Bounds on the addition energy of an 11-site piece of the triangular lattice in the Hubbard model

The sites, with one orbital each, lie on a triangular grid:

 1   2   3   4
   5       6
 7   8   9  10
      11

The 16 nearest-neighbour bonds are 1–2–3–4, 7–8–9–10, 1–5, 2–5, 3–6, 4–6, 5–7, 5–8, 6–9, 6–10, 8–11 and 9–11. The Hamiltonian is H = −t Σ hᵢⱼ + U Σ nᵢ↑nᵢ↓, where hᵢⱼ = Σσ (c†ᵢσ cⱼσ + h.c.) hops along a bond. Here t = −1 and U = 3, so energies are in units of |t|.

E(N) is the lowest energy of this finite lattice model with N electrons and any spin. We bound Δ = E(13) + E(11) − 2E(12).

Bounds are rounded outwards (lower ones down, upper ones up). Differences and percentages come from the printed numbers.

The one-electron levels are −2, −1.618, −1.556, −1.303, −1.260, −0.563, 0.296, 0.618, 1.965, 2.303 and 3.119, so 12 free electrons close a shell below a gap of 0.859. Site by site, the frontier orbitals are (0.53, −0.41, −0.41, 0.53, 0.11, 0.11, −0.16, −0.02, −0.02, −0.16, 0.08) at −0.563 and (0.05, 0.24, 0.24, 0.05, −0.22, −0.22, −0.45, 0.09, 0.09, −0.45, 0.61) at 0.296.

energy | N = 11 | N = 12 | N = 13 | second difference
free electrons | −16.037 | −16.600 | −16.304 | 0.859
least interaction energy | 0 | 3 | 6 | 0
best determinant found (upper bounds) | −7.985 | −6.778 | −5.091 | 0.480
Lanczos vector (upper bounds) | −9.192 | −8.105 | −6.184 | 0.834

The Lanczos vectors have spins 1/2, 0 and 1/2. To prove Δ > 0, lower bounds on E(11) and E(13) must add up to more than 2×(−8.105) = −16.210. For each N we minimize ⟨H⟩ over moments for which ⟨A†B⟩ is a positive semidefinite matrix and ⟨A†(Σnᵢ − N)⟩ = 0, averaging over the symmetry (1↔4, 2↔3, 5↔6, 7↔10, 8↔9), and verify the dual solution in interval arithmetic. For N = 11 and 13 every multiplet has a member with total Sᶻ = ½, so that is fixed too. Rung 0 draws A and B from 1, cᵢσ, nᵢ, nᵢ↑nᵢ↓, cᵢ↑cᵢ↓ and the spins Sᵢ, and each later rung adds a family, all together with adjoints, spin-rotated images and i ↔ j.

rung | added | most moments | seconds | E(11) ≥ | E(12) ≥ | E(13) ≥ | Δ ≥ | Δ ≤
0 | – | 393 | 0.4 | −15.826 | −13.556 | −10.305 | −9.921 | 11.736
1 | nᵢ↓cᵢ↑ on the 11 sites | 563 | 0.6 | −10.380 | −8.978 | −6.869 | −1.039 | 2.580
2 | Sᶻᵢcⱼ↑ + S⁻ᵢcⱼ↓ on the 16 bonds | 1621 | 5.1 | −9.603 | −8.460 | −6.480 | 0.127 | 1.544
3 | nᵢcⱼ↑ on the 16 bonds | 3326 | 33 | −9.521 | −8.394 | −6.420 | 0.269 | 1.412

Rung 2 is the first to prove Δ > 0. By the last, 12 electrons are favoured over both 11 and 13 for every chemical potential between −8.105 + 9.521 = 1.416 and −6.420 + 8.105 = 1.685. The last brackets on the three energies are 0.329, 0.289 and 0.236 wide, which makes that on Δ 1.143 wide, or 137% of the trial states' |Δ|.

Rung 2 gives these bounds when it is told less about the sector.

rung 2 with | E(11) ≥ | E(12) ≥ | E(13) ≥ | Δ ≥ | Δ ≤
no condition on Sᶻ | −9.661 | −8.460 | −6.545 | 0.004 | 1.544
only ⟨Σnᵢ⟩ = N | −9.661 | −8.460 | −6.545 | 0.004 | 1.544

These are some of the last rung's uncertified moments, with the symmetry-averaged trial states' in brackets.

moment | N = 11 | N = 12 | N = 13
⟨n₁⟩ | 0.953 (0.945) | 1.099 (1.128) | 1.185 (1.180)
⟨n₂⟩ | 0.950 (0.948) | 1.086 (1.101) | 1.184 (1.179)
⟨n₅⟩ | 1.069 (1.082) | 1.138 (1.132) | 1.232 (1.244)
⟨n₇⟩ | 0.970 (0.967) | 1.042 (1.024) | 1.139 (1.144)
⟨n₈⟩ | 1.073 (1.078) | 1.122 (1.115) | 1.188 (1.177)
⟨n₁₁⟩ | 0.969 (0.960) | 1.026 (0.999) | 1.146 (1.152)
Σ⟨nᵢ↑nᵢ↓⟩ | 1.628 (1.832) | 2.210 (2.365) | 2.905 (2.998)

Around other electron numbers, rung 2 gives:

N | E(N) ≥ | E(N) ≤ | Δ ≥ | trial Δ | Δ ≤
8 | −10.376 | −9.877 | – | – | –
9 | −10.511 | −10.033 | −0.634 | 0.256 | 1.212
10 | −10.324 | −9.933 | −0.248 | 0.641 | 1.423
11 | −9.603 | −9.192 | −0.400 | 0.346 | 1.168
12 | −8.460 | −8.105 | 0.127 | 0.834 | 1.544
13 | −6.480 | −6.184 | −0.105 | 0.574 | 1.166
14 | −4.013 | −3.689 | −0.155 | 0.333 | 0.981
15 | −1.053 | −0.861 | −0.175 | 0.264 | 0.648
16 | 2.116 | 2.231 | – | – | –